Ground-state bootstrap of a soft mode with two components

On the whole of ℝ², with ħ = 1, H = ½(p_x² + p_y²) + V and
  V = 3(x² + y²) + 0.5(x² + y²)² − 0.25x²y² + 0.5(x³ − 3xy²).
Bound the ground energy E₀ on both sides.

Bounds, including derived ones, are rounded outwards (lower ones down, upper ones up). Widths and growth factors come from the printed numbers, and keep two significant digits.

Expanded, V = 0.5x⁴ + 0.75x²y² + 0.5y⁴ + 0.5x³ − 1.5xy² + 3x² + 3y². The ground state is invariant under y → −y. The partial derivatives of V are
  V_x = 2x³ + 1.5xy² + 1.5x² − 1.5y² + 6x
  V_y = 1.5x²y + 2y³ − 3xy + 6y
Stationarity, ⟨[H, O]⟩ = 0, gives
  O = xp_x: ⟨p_x²⟩ = 2⟨x⁴⟩ + 1.5⟨x²y²⟩ + 1.5⟨x³⟩ − 1.5⟨xy²⟩ + 6⟨x²⟩
  O = yp_y: ⟨p_y²⟩ = 1.5⟨x²y²⟩ + 2⟨y⁴⟩ − 3⟨xy²⟩ + 6⟨y²⟩
  O = p_x: 2⟨x³⟩ + 1.5⟨xy²⟩ + 1.5⟨x²⟩ − 1.5⟨y²⟩ + 6⟨x⟩ = 0
So E₀ = ⟨ε⟩, with ε = 1.5x⁴ + 2.25x²y² + 1.5y⁴ + 1.25x³ − 3.75xy² + 6x² + 6y².

Every state has ⟨O†O⟩ ≥ 0, and the ground state also has ⟨O†[H, O]⟩ ≥ 0, as O cannot lower its energy. For O = ∂_x + W, with a polynomial W, these are ⟨P⟩ ≥ 0 and ⟨N⟩ ≥ 0, where
  P = xV_x + W² − W_x, N = ½V_xx − 2WV_x + 0.5|∇W|², and likewise in the other variables.

From below:
  O = ∂_x + 0.06 + 2.6x + 0.19x² − 0.48y²: P₁ = 2.0361x⁴ + 1.3176x²y² + 0.2304y⁴ + 2.488x³ − 3.996xy² + 12.7828x² − 0.0576y² − 0.068x − 2.5964
  O = ∂_y + 2.6y − 0.1xy: P₂ = 1.51x²y² + 2y⁴ − 3.52xy² + 12.76y² + 0.1x − 2.6
  ε − 0.5P₁ − 0.5P₂ = 0.48195x⁴ + 0.8362x²y² + 0.3848y⁴ + 0.006x³ + 0.008xy² − 0.3914x² − 0.3512y² − 0.016x + 2.5982
This equals 2.508 + vᵀGv, where the positive pivots of G's Gaussian elimination show that it is a sum of squares:
  v = (y², x², x, 1), G = [0.3848, 0.4181, 0.004, −0.1756; 0.4181, 0.48195, 0.003, −0.2; 0.004, 0.003, 0.0086, −0.008; −0.1756, −0.2, −0.008, 0.0902], pivots ≈ 0.38, 0.028, 0.0085, 0.0018
Hence E₀ ≥ 2.508.

From above:
  O = ∂_x + 2.8x: N₃ = −11.2x⁴ − 8.4x²y² − 8.4x³ + 8.4xy² − 30.6x² + 0.75y² + 1.5x + 6.92
  O = ∂_y + 2.8y: N₄ = −8.4x²y² − 11.2y⁴ + 16.8xy² + 0.75x² − 30.6y² − 1.5x + 6.92
  −ε − 0.2N₃ − 0.2N₄ = 0.74x⁴ + 1.11x²y² + 0.74y⁴ + 0.43x³ − 1.29xy² − 0.03x² − 0.03y² − 2.768
This equals −2.796 + Σ vᵀGv:
  v = (y², x², x, 1), G = [0.74, −0.195, −0.235, −0.075; −0.195, 0.74, 0.215, −0.077; −0.235, 0.215, 0.124, 0; −0.075, −0.077, 0, 0.028], pivots ≈ 0.74, 0.69, 0.015, 0.0065
  v = (xy, y), G = [1.5, −0.41; −0.41, 0.12], pivots ≈ 1.5, 0.0079
Hence E₀ ≤ 2.796.

Give weight 1 to x and y and weight 2 to each momentum. Both conditions, for all O up to a total weight, and stationarity, for products of two such O, form a semidefinite program in the moments. Its least and greatest ⟨H⟩ bound E₀, and its duals are checked exactly. The width between the bounds is relative to the zero-point energy, E₀ − min V ≈ 2.58.

constraints | free moments | lower | upper | width | seconds
⟨V⟩ with position moments only | 8 | −0.0001 | none | — | 0.01
weight 2, without ⟨O†[H, O]⟩ ≥ 0 | 7 | 2.518 | none | — | 0.02
weight 2 (8 operators) | 10 | 2.518 | 2.71 | 0.074 | 0.03
weight 3 (16 operators) | 20 | 2.58380 | 2.5860 | 8.5×10⁻⁴ | 0.06
weight 4 (30 operators) | 30 | 2.58405504 | 2.5840593 | 1.7×10⁻⁶ | 0.2
weight 5 (50 operators) | 48 | 2.58405524 | 2.58405525 | 3.9×10⁻⁹ | 0.7

Trial states give E₀ ≤ 2.5876 (Hartree product) and E₀ ≤ 2.58405525 (44 oscillator states a variable). The bootstrap's upper bound passes the first at weight 3.

With constraints left out at weight 3, each bound's distance from the opposite end of the best interval, [2.58405524, 2.58405525], grows by the factor in brackets:

restriction | lower | upper
momenta appear in no product | 2.5819 (×8.4) | 2.681 (×50)
⟨O†O⟩ only without momenta | 1.43 (×4500) | 2.655 (×36)
⟨O†O⟩ only to weight 2 | 2.518 (×260) | 2.70 (×60)
no O of weight 3 acts on x | 2.549 (×140) | 2.645 (×31)
no O of weight 3 acts on y | 2.551 (×130) | 2.638 (×28)

The same constraints bound other means. The further columns are uncertified.

mean of | certified at weight 3 | a loose optimum at weight 2, without ⟨O†[H, O]⟩ ≥ 0 | Hartree product state
x | [0.00008, 0.00051] | 0 within 10⁻⁴ | 0.0010
x² | [0.18507, 0.18560] | 0.19 | 0.18
y² | [0.18510, 0.18563] | 0.19 | 0.18
x²y² | [0.03375, 0.03474] | 0.034 | 0.034
x⁴ | [0.1008, 0.1034] | 0.040 | 0.10
p_x² | [1.3528, 1.3551] | 1.29 | 1.36

The covariance of x² and y² is in [−0.0008, 0.0005], which leaves its sign open. O = y + 0.13xy − 0.03x²y − 0.03y³ has zero mean, ⟨O[H, O]⟩ ≤ 0.4816 and ⟨O²⟩ ≥ 0.1786, so E₁ − E₀ ≤ 2.697 (diagonalization gives 2.687). The variance of x is at least 0.185, so the dipole sum rule makes its polarizability at least 4 × 0.185² ≥ 0.136.